A one-dimensional cluster A₃B₂ with contact forces

The real line holds three bosons A of mass 1 and two bosons B of mass 1. H = Σpᵢ²/2mᵢ + Σgᵢⱼδ(xᵢ − xⱼ) over ten pairs (ħ = 1), where g(AA) = 1, g(AB) = −4 and g(BB) = −2. Is A₃B₂ stable, and where is the bottom E of its spectrum?

Decimal bounds, including those on the margin of stability, are rounded outwards (lower ones down, upper ones up). Percentages come from the printed bounds.

A pair of reduced mass μ has the cusp exp(−κ|x|), with κ = −μg: κ(AA) = −1 × 1/2 = −1/2, κ(AB) = 4 × 1/2 = 2 and κ(BB) = 2 × 1/2 = 1. So AB is bound at −½ × 2 × 4 = −4 and B₂ is bound at −½ × 1 × 2 = −1.

Hall–Post: the internal kinetic energy is the sum of the pairs' relative ones with weights (mᵢ + mⱼ)/5, and each weight divides that pair's energy. Dropping the AA repulsion leaves E ≥ −6 × 4/(2/5) − 1/(2/5) = −125/2 = −62.5000.

Barta: E is at least the least Hψ/ψ of any positive ψ. The product ψ of the ten cusps cancels every δ, and decays in each gap at the rate a = Σκ of the pairs spanning it. With vᵢ = −∂ᵢ ln ψ/mᵢ, the six orderings up to reflection have
ordering | a | v | Hψ/ψ = −Σ½mv² | probability
AAABB | 3, 7, 12, 7 | −3, −4, −5, 5, 7 | −9/2 − 8 − 25/2 − 25/2 − 49/2 = −62 | 9/119
AABAB | 3, 7, 6, 7 | −3, −4, 1, −1, 7 | −9/2 − 8 − 1/2 − 1/2 − 49/2 = −38 | 18/119
AABBA | 3, 7, 6, 3 | −3, −4, 1, 3, 3 | −9/2 − 8 − 1/2 − 9/2 − 9/2 = −22 | 6/17
ABAAB | 3, 6, 6, 7 | −3, −3, 0, −1, 7 | −9/2 − 9/2 − 1/2 − 49/2 = −34 | 3/17
ABABA | 3, 6, 6, 3 | −3, −3, 0, 3, 3 | −9/2 − 9/2 − 9/2 − 9/2 = −18 | 7/34
BAAAB | 7, 6, 6, 7 | −7, 1, 0, −1, 7 | −49/2 − 1/2 − 1/2 − 49/2 = −50 | 9/238
The least value, in AAABB, proves E ≥ −62. The probabilities go as 1/Πa, halved for ABABA and BAAAB with no separate mirror image, and averaging gives E ≤ −3546/119 ≤ −29.7983.

The v need not be a gradient. Squaring ∂ᵢ + mᵢvᵢ proves E ≥ −max Σ½mv² whenever the separation speeds of two neighbours, before and after their exchange, add up to at least −2g: −2 for AA, 8 for AB and 4 for BB. The optimum rounds to this, with v reversed and negated in mirror images.
ordering | v | Σ½mv²
AAABB | −1.86, −2.86, −3.86, 3.29, 5.29 | 32.6735
AABAB | −3.06, −4.06, 0.02, 0.87, 6.24 | 32.77105
AABBA | −3.53, −4.53, 0.48, 2.48, 5.11 | 32.73735
ABAAB | −4.27, −2.9, 1.02, 0.02, 6.14 | 32.69165
ABABA | −4.87, −2.99, 0, 2.99, 4.87 | 32.657
BAAAB | −5.63, 1, 0, −1, 5.63 | 32.6969
In AABBA, for instance, AA has 2 × (−1) = −2, AB has 5.01 + 2.99 = 8 with ABABA, BB has 2 × 2 = 4 and BA has 2.63 + 5.37 = 8 with AABAB. Hence E ≥ −32.77105.

For an upper bound, let the rate in a gap depend freely on the two groups that it separates: a = 3.9 for A–A₂B₂, 6.3 for B–A₃B, 7.5 for A₂–AB₂, 6.7 for AB–A₂B and 10.6 for B₂–A₃.
ordering | probability, rounded to sum to 1 | v | Σ½mv² | contacts Σga
AAABB | 0.1125 | −3.9, −3.6, −3.1, 4.3, 6.3 | 47.98 | 3.9 + 7.5 − 42.4 − 12.6 = −43.6
AABAB | 0.1780 | −3.9, −3.6, 0.8, 0.4, 6.3 | 34.33 | 3.9 − 30 − 26.8 − 25.2 = −78.1
AABBA | 0.2876 | −3.9, −3.6, 0.8, 2.8, 3.9 | 25.93 | 3.9 − 30 − 13.4 − 15.6 = −55.1
ABAAB | 0.1993 | −3.9, −2.8, 0, 0.4, 6.3 | 31.45 | −15.6 − 26.8 + 6.7 − 25.2 = −60.9
ABABA | 0.1609 | −3.9, −2.8, 0, 2.8, 3.9 | 23.05 | −15.6 − 26.8 − 26.8 − 15.6 = −84.8
BAAAB | 0.0617 | −6.3, −0.4, 0, 0.4, 6.3 | 39.85 | −25.2 + 6.7 + 6.7 − 25.2 = −37
The unrounded entries give E ≤ −31.3185, and sums of 3, 8 and 24 such functions, with identical particles told apart and then symmetrized, give −31.6459, −31.7743 and −31.8143 (5.1 s).

Against E ≤ −31.8143, relative gaps are 96% for Hall–Post, 95% for Barta and 2.8% for the unrounded v, whose bound is −32.7116 (10 ms). Dropping the AA repulsion lowers that to −37.832. Uncertified, the optimum's multipliers (and the trial state) give probability 0.242 (0.267) to AABBA, 0.197 (0.199) to ABAAB and 0.198 (0.193) to AABAB, the trial state's three likeliest orderings, while ⟨δ⟩ is 1.48 (1.66) for AA, 2.69 (2.64) for AB and 2.70 (2.66) for BB.

The same bound on the fragments gives thresholds of at least −22.3656 for A + A₂B₂, at least −11.6951 for AB + A₂B, at least −11.4912 for A₂ + AB₂, at least −10.9184 for B + A₃B and −1 for B₂ + A₃. So A₃B₂ is stable, by at least 9.4487, or about 30% of |E|.